The hyperfine ground state of a trapped electron with 36 nuclei

A spin 1/2, S₁, has H = Σ A S₁·I (model values, MHz) with 6 × ²³Na (I = 3/2, A = 20), 6 × ³⁵Cl (I = 3/2, A = 12) and 24 × ³⁹K (I = 3/2, A = 1). Bound the lowest energy E₀.

Bounds are rounded outwards (lower ones down, upper ones up), term by term in the sums for δ. Errors come from the printed bounds.

E₀ is at least the sum of the minima of H's parts, and for spins a ≤ b a dot product lies between −a(b+1) and ab. Nucleus by nucleus, E₀ ≥ −6×20×(1/2)×(3/2 + 1) − 6×12×(1/2)×(3/2 + 1) − 24×1×(1/2)×(3/2 + 1) = −270.

Call the groups' total spins S₂ to S₄. A star of bonds has no sign problem, so by Perron–Frobenius the ground state has each at its largest size, K = 6×3/2 = 9 for S₂, 6×3/2 = 9 for S₃ and 24×3/2 = 36 for S₄. Lieb–Mattis gives its total spin, S = |9 + 9 + 36 − 1/2| = 107/2. The collinear state gives E₀ ≤ −(1/2)×(20×9 + 12×9 + 1×36) = −162, and group by group E₀ ≥ −20×(1/2)×(9 + 1) − 12×(1/2)×(9 + 1) − 1×(1/2)×(36 + 1) = −178.5.

Slice the couplings into nested layers, each with one coupling to a sum of spins S(…):
  8 S₁·S₂ ≥ −8×(1/2)×(9 + 1) = −40
  11 S₁·S(2,3) ≥ −11×(1/2)×(18 + 1) = −104.5
  S₁·S(2,3,4) ≥ −1×(1/2)×(54 + 1) = −27.5
So E₀ ≥ −172.

For spin 1/2 and A > 0 the ground state has every group up and the central spin down, mixed with single flip-flops. Its energy is −ΣAK/2 − δ, where the secular equation reads δ = Σ A²K/(2ΣAK + 2δ − A). Here 2ΣAK = 648 and A²K = 20²×9 = 3600, 12²×9 = 1296, 1²×36 = 36. The right side falls with δ, so upper and lower bounds alternate, starting from half the largest A:
  δ ≤ 10 gives δ ≥ 3600/648 + 1296/656 + 36/667 ≥ 5.555 + 1.975 + 0.053 = 7.583
  δ ≥ 7.583 gives δ ≤ 3600/643.166 + 1296/651.166 + 36/662.166 ≤ 5.598 + 1.991 + 0.055 = 7.644
So E₀ ≥ −(648/4 + 7.644) = −169.644, and E₀ ≤ −169.583.

From above, couple spins of sizes a and b to c (a ⊗ b → c), step by step. In a coupled state Sᵢ acts as gᵢS(X) (projection theorem), with g = 1 at first. Joining X to Y adds the energy G times the product S(X)·S(Y), where G = Σ A gᵢgⱼ over the bonds between them:
  Align S(2,3) to 18: g = 1/2.
  S₁ with S(2,3), 1/2 ⊗ 18 → 35/2: product (323.75 − 0.75 − 342)/2 = −9.5, G = 20×(1/2) + 12×(1/2) = 16, energy −152; g scales by (0.75 − 9.5)/323.75 = −1/37 and 38/37.
  S(1,2,3) with S₄, 35/2 ⊗ 36 → 107/2: product (2915.75 − 323.75 − 1332)/2 = 630, G = 1×(−1/37) = −1/37, energy −630/37.
So E₀ ≤ −152 − 630/37 = −6254/37, with S = 107/2.

Diagonalizing 4 states certifies −169.6406 ≤ E₀ ≤ −169.6405 MHz. Measured from the upper end, and relative to the 7.6405 that it gains below the collinear state, the errors are 1314% for nuclei, 116% for groups, 31% for layers, 0.046% for δ's lower bound on E₀ and 8.0% for the coupled state. At total Sᶻ = 107/2, ⟨Sᶻ⟩ ≈ −0.477 for S₁, 8.983 for S₂, 8.994 for S₃ and 36.000 for S₄.